A particle in a polyiamond of 27 triangles

·· ·· ·· ·· ·· ·· ▲A ·· ··
·· ·· ▼B ▲C ▼D ▲E ▼F ▲G ▼H
·· ▼I ▲J ▼K ▲L ▼M ▲N ▼O ··
▼P ▲Q ▼R ▲S ▼T ▲U ▼V ▲W ··
·· ·· ▲X ▼Y ▲Z ▼a ·· ·· ··

These equilateral triangles of side 1 are joined along their common edges. Bound the lowest eigenvalue λ₁ of the continuum −∇² with hard walls. How much must be known about the higher levels?

Bounds are rounded outwards (lower ones down, upper ones up), and the tabulated levels μ are rounded down and Ritz values up. Gaps come from the printed bounds.

The area is 27√3/4, so Faber–Krahn gives λ₁ ≥ 1.554. Along the three lattice directions, chord lengths ℓ are at most (5, 4, 4) in L and T; (4, 4, 4) in U; (5, 4, 3) in E, M and S. Each chord costs at least π²/ℓ², |∇ψ|² is 2/3 of the three squared derivatives' sum, and no triangle, listed or not, has a smaller Σ1/ℓ² than the first, so λ₁ ≥ (2π²/3)(1/25 + 1/16 + 1/16) ≥ 1.085.

Crouzeix–Raviart functions are linear on each triangle and match only at edge midpoints. Their lowest level μ obeys μu = 16u − 4s, where s sums u over the other edges of an edge's two triangles. By Collatz–Wielandt, the largest s/u for any positive u on the 31 inner edges bounds μ from below:

edge | u | s | s/u ≤
AF | 21 | 44 + 29 = 73 | 3.477
BC | 26 | 35 + 57 = 92 | 3.539
CD | 35 | 26 + 57 + 41 = 124 | 3.543
CK | 57 | 26 + 35 + 62 + 81 = 204 | 3.579
DE | 41 | 35 + 44 + 67 = 146 | 3.561
EF | 44 | 21 + 41 + 67 + 29 = 158 | 3.591
EM | 67 | 41 + 44 + 85 + 70 = 240 | 3.583
FG | 29 | 21 + 44 + 15 + 24 = 104 | 3.587
GH | 15 | 29 + 24 = 53 | 3.534
GO | 24 | 29 + 15 + 42 = 86 | 3.584
IJ | 32 | 62 + 52 = 114 | 3.563
JK | 62 | 57 + 32 + 52 + 81 = 222 | 3.581
JR | 52 | 32 + 62 + 34 + 59 = 187 | 3.597
KL | 81 | 57 + 62 + 85 + 87 = 291 | 3.593
LM | 85 | 67 + 81 + 87 + 70 = 305 | 3.589
LT | 87 | 81 + 85 + 75 + 72 = 313 | 3.598
MN | 70 | 67 + 85 + 42 + 56 = 250 | 3.572
NO | 42 | 24 + 70 + 56 = 150 | 3.572
NV | 56 | 70 + 42 + 56 + 32 = 200 | 3.572
PQ | 10 | 34 | 3.400
QR | 34 | 52 + 10 + 59 = 121 | 3.559
RS | 59 | 52 + 34 + 75 + 51 = 212 | 3.594
ST | 75 | 87 + 59 + 51 + 72 = 269 | 3.587
SY | 51 | 59 + 75 + 22 + 26 = 182 | 3.569
TU | 72 | 87 + 75 + 56 + 41 = 259 | 3.598
UV | 56 | 56 + 72 + 41 + 32 = 201 | 3.590
Ua | 41 | 72 + 56 + 19 = 147 | 3.586
VW | 32 | 56 + 56 = 112 | 3.500
XY | 22 | 51 + 26 = 77 | 3.500
YZ | 26 | 51 + 22 + 19 = 92 | 3.539
Za | 19 | 41 + 26 = 67 | 3.527

So μ ≥ 16 − 4×313/87 = 140/87, from LT. Liu's bound 1/λ₁ ≤ 1/μ + (0.1893h)² allows for what such functions miss on triangles of side h. With h = 1 it gives λ₁ ≥ 1.521. From above, take a continuous piecewise linear ψ with these values on the lattice with h = 1/2, where dots lie on the wall:

                             ·
                           ·   ·
         ·   ·   ·   ·   ·   3   ·   ·   ·
           ·   3   7   9   8   6   2   ·
     ·   ·   ·  10  15  15  11   5   ·
       ·   4  10  17  19  16   8   ·
 ·   ·   ·   8  15  19  17  11   ·
   ·   1   4  10  15  16  11   4   ·
     ·   ·   ·   8  11   8   ·   ·   ·
           ·   3   5   5   ·
         ·   ·   ·   ·   ·

With Σψ² = 4137 and Σψψ′ = 10762 over neighbouring pairs, λ₁ ≤ 32(12411 − 10762)/(12411 + 10762) ≤ 2.278. On finer meshes, the same two methods give:

h | edges | μ | lower | upper | gap/upper | time
1/2 | 143 | 1.91229 | 1.880 | 2.266 | 17% | 20 ms
1/4 | 610 | 2.003 | 1.994 | 2.132 | 6.5% | 30 ms
1/8 | 2516 | 2.03833 | 2.036 | 2.088 | 2.5% | 60 ms
1/16 | 10216 | 2.052 | 2.051 | 2.072 | 1.0% | 0.7 s (also bounding λ₂ to λ₅)

The finest mesh also proves λ₂ ≥ ρ = 4.42. For a normalized trial state u of energy Λ < ρ and a field σ with div σ = −Λu, let η² = ∫|σ − ∇u|². Lehmann–Goerisch gives 1/λ₁ ≤ 1/Λ + ρη²/(Λ²(ρ − Λ)).

degree | triangles | η² | lower | upper Λ | gap/upper | time
2 | 108 | 0.0363 | 2.020 | 2.0871 | 3.2% | 10 ms
4 | 108 | 0.0091 | 2.050 | 2.0671 | 0.83% | 20 ms
2 | 240, graded | 0.00514 | 2.0563 | 2.0660 | 0.47% | 20 ms
4 | 372, graded | 4.3×10⁻⁵ | 2.061387 | 2.061468 | 0.0039% | 70 ms

Keep degree 4 without grading, whose lowest Ritz values are 2.068, 4.450, 5.747 and 7.579. With n states, ρ must bound level n + 1 and exceed the n-th of these.

n | source of ρ | ρ | λ₁ ≥ | gap/2.068
1 | two equal discs (Krahn–Szegő) | 3.10 | 2.040 | 1.4%
1 | h = 1/2 | 3.97 | 2.048 | 0.97%
1 | h = 1/4 | 4.28 | 2.049 | 0.92%
1 | h = 1/16 | 4.42 | 2.050 | 0.87%
2 | h = 1/16 | 5.69 | 2.052 | 0.77%
4 | h = 1/16 | 8.77 | 2.055 | 0.63%